Zero-point energy of ⁷Li¹⁰⁷Ag from local energies

The ¹Σ⁺ state of ⁷Li¹⁰⁷Ag, not rotating, is modelled in cm⁻¹ on the whole line by

H = −2.167 d²/dx² + V, V = 15600y² − 800y³ + 1500y⁴, y = 1 − e⁻ˣ < 1.

Here x = 0.92(r − 2.399) for a bond length r in Å, and the reduced mass 6.5839 u gives the kinetic coefficient K = 2.167. V was fitted to CCSD(T)/def2-TZVPP energies from 1.98 to 3.07 Å (rms error 1 cm⁻¹ about its unrounded minimum) and made to keep a single well outside that range; the rounded numbers define H.

Enclose the lowest eigenvalue E₀, and test the spectroscopic formulas for ⁷Li¹⁰⁷Ag against it. All claims are about this model, not about experiment.

Bounds, including any figure marked "at least", are rounded outwards (lower ones down, upper ones up). Slacks and percentages come from the printed numbers.

Expanding, V = 15600(x² − 1.051x³ + 0.7564x⁴ + …). Perturbation theory then gives levels Y₀₀ + ωₑ(v + ½) − ωₑxₑ(v + ½)², with ωₑ = 2√(2.167·15600) = 367.72381, ωₑxₑ = 2.03183 and Dunham's constant Y₀₀ = 0.09078.

A Morse curve D(y − η)² has levels (2v + 1)√(KD)(1 − η) − K(v + ½)². With D = 15493 and η = 0, V minus that curve is about 107y² − 800y³ + 1500y⁴, which is at least 0 (lowest at y = 0.000). So

E₀ ≥ √(2.167·15493) − 2.167/4 ≥ 182.68.

For A = d/dx + W(y), H = K A†A + U with U = V − KW² + K(1 − y)dW/dy, so E₀ ≥ min U. A linear W repeats the Morse comparison. A term wy² in W would cancel the −800y³ at w ≈ −2.17, and keeps U bounded below for |w| < √(1500/2.167) = 26.3. Take

W = −0.52556 + 84.9y − 2.17y²,
U ≈ 183.38 + 0.0001907y − 15.3y² − 1.534y³ + 1490y⁴.

U has minima 183.341 at y = −0.071 and 183.340 at y = 0.072, so E₀ ≥ 183.33. That removes 85% of the Morse bound's slack. It is still 0.11 under the best upper bound below, 183.4436864. In an uncertified grid solution the discarded K⟨A†A⟩ accounts for 0.00017 cm⁻¹, and the rest is the mean of U above the bound.

From above, take φ = exp(−84.46x − 85e⁻ˣ). Integrating by parts, 170⟨yⁿ⁺¹⟩ = (1.08 − n)⟨yⁿ⟩ + n⟨yⁿ⁻¹⟩, so ⟨y⟩ = 0.006353, ⟨y²⟩ = 0.0058853426, ⟨y³⟩ = 4.2890×10⁻⁵ and ⟨y⁴⟩ = 0.000103375. The kinetic energy is 2.167·84.46/2, and

E₀ ≤ ⟨H⟩ ≈ 91.512410 + 91.811344 − 0.034312 + 0.155062, at most 183.44451.

The local energy Hφ/φ ≈ 183.563 + 14.74y − 56.58y² − 800y³ + 1500y⁴ has variance σ² = 0.99057. Also V ≥ 15500y² − 1, which puts E₁ above 543.9. Temple's inequality, E₀ ≥ ⟨H⟩ − σ²/(E₁ − ⟨H⟩), then lowers ⟨H⟩ by 0.99057/(543.9 − 183.44451) ≈ 0.002748, to E₀ ≥ 183.44175.

Now multiply φ by a polynomial F(y). Any positive ψ gives Barta's bound E₀ ≥ min Hψ/ψ, which is the factorization with W = −ψ′/ψ; a linear program chooses F for it. Temple's bound uses the F of lowest energy (Ritz's). Each slack is the distance below 183.4436864, relative to the anharmonic shift |E₀ − ωₑ/2| = 0.418.

degree ≤ | Barta | slack | Temple | slack | Ritz (upper) | time
0 | 167.11 | 3910% | 183.44175 | 0.46% | 183.44451 | 200 ms
2 | 182.34 | 264% | 183.4418 | 0.45% | 183.44450 | 400 ms
4 | 183.365 | 19% | 183.4436849 | 0.00036% | 183.4436867 | 500 ms
6 | 183.44306 | 0.15% | 183.4436863 | 2.4×10⁻⁵% | 183.4436864 | 1.2 s
8 | 183.443651 | 0.0085% | 183.4436863 | 2.4×10⁻⁵% | 183.4436864 | 1.3 s

Barta's certificate for degree ≤ 4 is F = 1 − 0.01444y + 0.037y² + 0.75y³ + 0.31y⁴. Its local energy dips to 1220 at y = −1.656, 183.3660 at y = −0.077 and 183.3668 at y = 0.076, while φ has an rms width of 0.076 in y. Sturm's theorem shows that neither F nor (H − 183.365)(Fφ)/φ has a root with y ≤ 1.

Barta's bound passes Temple's for φ alone at degree 6. For ⁷Li¹⁰⁷Ag the best enclosure is 183.4436863 ≤ E₀ ≤ 183.4436864 cm⁻¹. Hence ωₑ/2 = 183.862 is too high by at least 0.41, ωₑ/2 − ωₑxₑ/4 = 183.3539 is too low by at least 0.089 and ωₑ/2 − ωₑxₑ/4 + Y₀₀ = 183.44473 is too high by at least 0.0010.

Gaps and ratios use the printed bounds unless stated. Intermediate decimals and uncertified values are each rounded from full precision. The final lower bound is the table's at degree 6, and the worked certificates are lower rungs.